Error bounds on the dipole moment μ_z of HBCl⁺

HBCl⁺ is linear, in the order H–B–Cl along z. It has B–H = 1.19 Å and B–Cl = 1.60 Å. Ĥ is the Coulomb Hamiltonian of 10 electrons (12 more are frozen) in 9 orbitals: 5σ² 6σ² 7σ² 2π⁴ of Hartree–Fock (RHF) in cc-pVDZ, and the 4 virtual combinations closest to the STO-3G space. Its rounded integrals define a finite-basis problem, not the continuum one. Energies are in mEh, with totals counted from E(RHF) = −484.468 Eh. The Fock levels are 5σ −1457 (79% on Cl), 6σ −973 (45% on Cl), 7σ −893 (40% on B), 2π −797 (87% on Cl), 3π −125 (88% on B), 8σ 76 (52% on B) and 9σ 497 (50% on B). Percentages are uncertified weights of orbitals on atoms and, below, of vectors in excitations i → a of the RHF determinant (only the largest are listed).

ψ is the lowest of 1436 ¹A₁ states (in C₂v), and A is the dipole moment μ_z, Σqz over all charges q, about the centre of nuclear charge (in D). Operators are projected on these states. Atomic orbitals are the valence STO-3G functions, projected on the active orbitals and Löwdin-orthogonalized. Enclose ⟨A⟩ in ψ from the means E, a and standard deviations σ, Δ of Ĥ, A in trial states φ: configuration interaction with at most a given number of unpaired electrons, the seniority. A sharp floor under the second level may be used. Bounds are rounded outwards. Widths are taken from the printed bounds; other table entries, intermediate steps and diagnostics use unrounded values.

As an exception, ratios quoted in the text come from the printed numbers. Bounds on sin θ are rounded up, and the worst-case cos θ down.

The one-electron matrix of A has the rounded eigenvalues −4.66, −2.05 (×2), −0.38, 3.58, 5.43 (×2), 7.38, 11.68, and the frozen electrons add −11.67. Filling the unrounded ones from either end with 5 pairs gives A₋ = −22.9 ≤ A ≤ A₊ = 55.4. Shell by shell, RHF gives −11.670 (frozen electrons) − 2×0.839 (5σ) + 2×2.644 (6σ) + 2×4.601 (7σ) − 4×1.228 (2π) ≈ −3.77. The determinant's Δ² = 4×2.35² (2π → 3π) + 2×3.09² (7σ → 8σ) + 2×1.65² (6σ → 9σ) + 2×0.564² (6σ → 8σ) + … ≈ 6.90², and its σ² = 307² is 15% 2π² → 3π², 14% 6σ 7σ → 8σ 9σ and 9.8% 6σ 2π → 3π 8σ. The second ¹A₁ level (91% 2π → 3π), rounded down, is β = 251. A verified Cholesky factorization of Ĥ − β plus a rank-one term proves that only ψ lies below it (this step needs the whole matrix, and is not timed below).

Write ψ = φ cos θ + χ sin θ, with χ ⊥ φ. Any admixture of levels above β adds to the spread of φ's energy, so (Temple, Eckart) tan θ ≤ σ/(β − E), which for seniority 0 is 255.9/(251 + 20.1): at worst, sin θ = 0.6865 and cos θ = 0.7271. If B ⪰ 0 has mean b in φ, Cauchy–Schwarz gives ⟨B⟩ ≥ ⟨ψ|B|φ⟩²/b ≥ (b cos θ − Δ sin θ)²/b for a positive bracket (Weinhold). Here a = −3.68 and Δ = 6.755. For B = A + 22.9 the bracket is 19.22×0.7271 − 6.755×0.6865 = 9.34, so ⟨A⟩ ≥ −22.9 + 9.34²/19.22 ≈ −18.4. For B = 55.4 − A the bracket is 59.08×0.7271 − 6.755×0.6865 = 38.32, so ⟨A⟩ ≤ 55.4 − 38.32²/59.08 ≈ 30.6.

The same steps for each trial state, with the milliseconds taken to find it, give:
φ | dimension | ms | E | σ | a | Δ | sin θ ≤ | lower | upper
RHF | 1 | <0.1 | 0.0 | 307 | −3.77 | 6.90 | 0.775 | −20.6 | 38.0
seniority 0 | 126 | 0.5 | −20.1 | 256 | −3.68 | 6.75 | 0.687 | −18.4 | 30.6
seniority 2 | 546 | 10 | −25.7 | 239 | −3.54 | 6.78 | 0.655 | −17.6 | 28.1
seniority 4 | 1066 | 81 | −61.5 | 48.8 | −2.94 | 6.19 | 0.155 | −5.3 | 0.4
seniority 6 | 1366 | 170 | −62.3 | 23.7 | −2.98 | 6.14 | 0.0754 | −4.1 | −1.7

Every interval contains the RHF value, −3.77, so the direction of the correlation shift is not decided. ⟨A⟩ is negative, as seniority 6 is the first to prove. The width at seniority 6 is 3.0 times 0.797, the distance from RHF's −3.770 to the uncertified true −2.973.

Diagonalization (uncertified) gives E₀ = −62.44 and ⟨A⟩ = −2.973, and locates the slack. For some of the trial states, the table compares the bound on sin θ that an exact E₀ would allow with the true value, and then shows what the error χ is made of and how much it changes ⟨A⟩:
φ | E − E₀ | Eckart's √((E − E₀)/(β − E₀)) | true sin θ | χ | unsigned cosine of χ and (A − a)φ | linear term, sin 2θ ⟨χ, Aφ⟩ | ⟨A⟩ − a
seniority 0 | 42 | 0.37 | 0.19 | 77% doubles | 0.26 | 0.64 | 0.71
seniority 2 | 37 | 0.35 | 0.17 | 84% doubles | 0.21 | 0.48 | 0.57
seniority 4 | 0.90 | 0.054 | 0.021 | 64% triples | 0.14 | −0.035 | −0.031
seniority 6 | 0.18 | 0.024 | 0.0079 | 94% quadruples | 0.081 | 0.0079 | 0.0085

At seniority 2, the bound on sin θ is 3.9 times the truth: it allows for an error only 313 above E₀, while the root-mean-square excitation is 1410. For seniority 2, (A − a)φ is 95% singles and χ mainly doubles, and taking the two as parallel overstates the linear term 4.8-fold.

With seniority 6's sin θ ≤ 0.0754, other observables are bounded too:
observable | range | RHF | a | Δ | lower | upper
quadrupole moment Θ_zz, ½Σq(3z² − r²) over all charges q, about the centre of nuclear charge (in ea₀²) | [−42.9, 29.8] | 6.5 | 6.1 | 9.00 | 4.5 | 7.7
valence s population of Cl, the number of electrons in that atomic orbital | [0, 2] | 1.82 | 1.83 | 0.392 | 1.75 | 1.89

Varying B–Cl, with new orbitals, seniority 6 gives:
B–Cl | β − E | σ | sin θ ≤ | range | a | Δ | lower | upper
1.40 Å | 391 | 19.8 | 0.0505 | [−21.4, 50] | −1.7 | 5.93 | −2.4 | −0.9
1.60 Å | 313 | 23.7 | 0.0754 | [−22.9, 55.4] | −3.0 | 6.14 | −4.1 | −1.7
1.90 Å | 229 | 12.1 | 0.0530 | [−25.4, 63.6] | −4.8 | 6.41 | −5.6 | −3.9
2.20 Å | 173 | 5.22 | 0.0303 | [−29, 72] | −6.33 | 6.54 | −6.75 | −5.86
2.60 Å | 133 | 1.38 | 0.0104 | [−33, 84] | −8.04 | 6.37 | −8.18 | −7.89